The saturation field of the spin-½ Heisenberg ladder with second-neighbour leg bonds

Each cell n ∈ ℤ has spins aₙ and bₙ of length ½ (ħ = 1), and

H = H₀ − h Sᶻ_total, with H₀ = Σₙ [−aₙ·aₙ₊₁ − bₙ·bₙ₊₁ + 0.25 aₙ·bₙ + aₙ·aₙ₊₂ + bₙ·bₙ₊₂].

Bracket h_sat, the least h at which the polarized state is a ground state.

Bounds and percentage ranges are rounded outwards (lower ends down, upper ends up), sometimes with a tiny safety margin. Excesses come from the printed numbers.

The polarized state has ⟨H₀⟩ = −2 × 1/4 + 0.25 × 1/4 + 2 × 1/4 = 0.0625 per cell. A magnon (one spin lowered by a step) of momentum k costs an eigenvalue of h + T, where the Hermitian matrix T has

T_aa = −0.125 − cos k + cos 2k, T_bb = −0.125 − cos k + cos 2k, T_ab = 0.125.

With u = cos k, det(h + T) = (h + 2u² − u − 1)(h + 2u² − u − 1.25). This is h(h − 0.25) at k = 0 and (h + 2)(h + 1.75) at k = π. Over all k, the largest root in h occurs at cos k = 1/4. Below it a magnon lowers the energy, so h_sat ≥ h₁ = 1.375, where det(h + T) = 4(u − 0.25)²(u² − 0.5u + 0.1875).

For each spin let ν = ½ − Sᶻ and β = S⁺. Then, summing the quadratic form over sites, H = const + β†(h + T)β + V, with

V = Σₙ [−ν(aₙ)ν(aₙ₊₁) − ν(bₙ)ν(bₙ₊₁) + 0.25 ν(aₙ)ν(bₙ) + ν(aₙ)ν(aₙ₊₂) + ν(bₙ)ν(bₙ₊₂)].

Magnons attract through ν(aₙ)ν(aₙ₊₁) and ν(bₙ)ν(bₙ₊₁), so h₁ might not suffice.

N magnons that change H₀ by E prove h_sat ≥ −E/N. On Bloch sums of the magnon pairs a₁a₂, a₁a₄, b₁b₂ and b₁b₄ with momentum π, H₀ changes by [[−2.25, 1, 0, 0], [1, −0.25, 0, 0], [0, 0, −2.25, 1], [0, 0, 1, −0.25]], with lowest level at most −2.6642, so h_sat ≥ 1.3321, not yet above h₁. Each row below limits the span from the first magnon to the last, in sites ordered a₁, b₁, a₂, …, which cramps the larger N.

N | greatest span | states | momentum | mean span | h_sat ≥ | above h₁?
2 | 48 | 96 | π | 3.7 | 1.4177 | yes
3 | 24 | 552 | 0.63π | 11.3 | 1.3775 | yes
4 | 16 | 1120 | 0 | 8.3 | 1.3441 | no
5 | 12 | 990 | 0.35π | 9.0 | 1.1607 | no
6 | 12 | 1584 | π | 10.2 | 1.0847 | no

The two magnons favour a₁a₂ (33%), b₁b₂ (33%) and a₁a₄ (8.5%), with the rest spread over other configurations.

From above, H is the sum of the translates of

K = −(1/2) (a₁·a₂ + a₂·a₃ + b₁·b₂ + b₂·b₃) + (1/12) (a₁·b₁ + a₂·b₂ + a₃·b₃) + a₁·a₃ + b₁·b₃ − h[(1/3) (aᶻ₁ + aᶻ₂ + aᶻ₃ + bᶻ₁ + bᶻ₂ + bᶻ₃)],

whose polarized state lies below all its states with 1, 2, 3 and 4 magnons beyond h ≈ 2.50000, 2.317, 1.628 and 1.158 respectively (no larger number needs more than the highest of these), so h_sat ≤ 2.50001. Longer runs of sites, and added terms that cancel between translates, give these upper bounds:

best cluster tried of each length | equal shares | best terms added | excess over 1.4177 | time
a₁…b₃ | 2.50001 | 1.655 | 17% | 0.08 s
a₁…a₄ | 2.395 | 1.655 | 17% | 0.1 s
b₁…a₅ | 1.687 | 1.655 | 17% | 0.2 s
a₁…a₅ | 1.719 | 1.639 | 16% | 2 s

So 1.4177 ≤ h_sat ≤ 1.639, which exceeds h₁ by 3.1 to 19.2%. The lower bound comes from the row with N = 2 and greatest span 48, and the upper from the row a₁…a₅, by separate certificates that are not printed.

With coupling g on aₙ·aₙ₊₂ + bₙ·bₙ₊₂, and 2, 3 and 4 magnons kept within spans of only 32, 16 and 10 sites, which can understate or hide their binding:

g | h₁ | reached at | from 2 to 4 magnons | best upper bound on b₁…a₅
0.25 | 0.25 | k = 0 | not needed | 0.2501
0.5 | 0.5 | cos k = 1/2 | 0.5011 (N = 2) | 0.6546
1.5 | 7/3 | cos k = 1/6 | 2.3745 (N = 2) | 2.6546
2 | 3.3125 | cos k = 1/8 | 3.3462 (N = 2) | 3.6546
3 | 127/24 ≈ 5.2917 | cos k = 1/12 | 5.3085 (N = 2) | 5.6546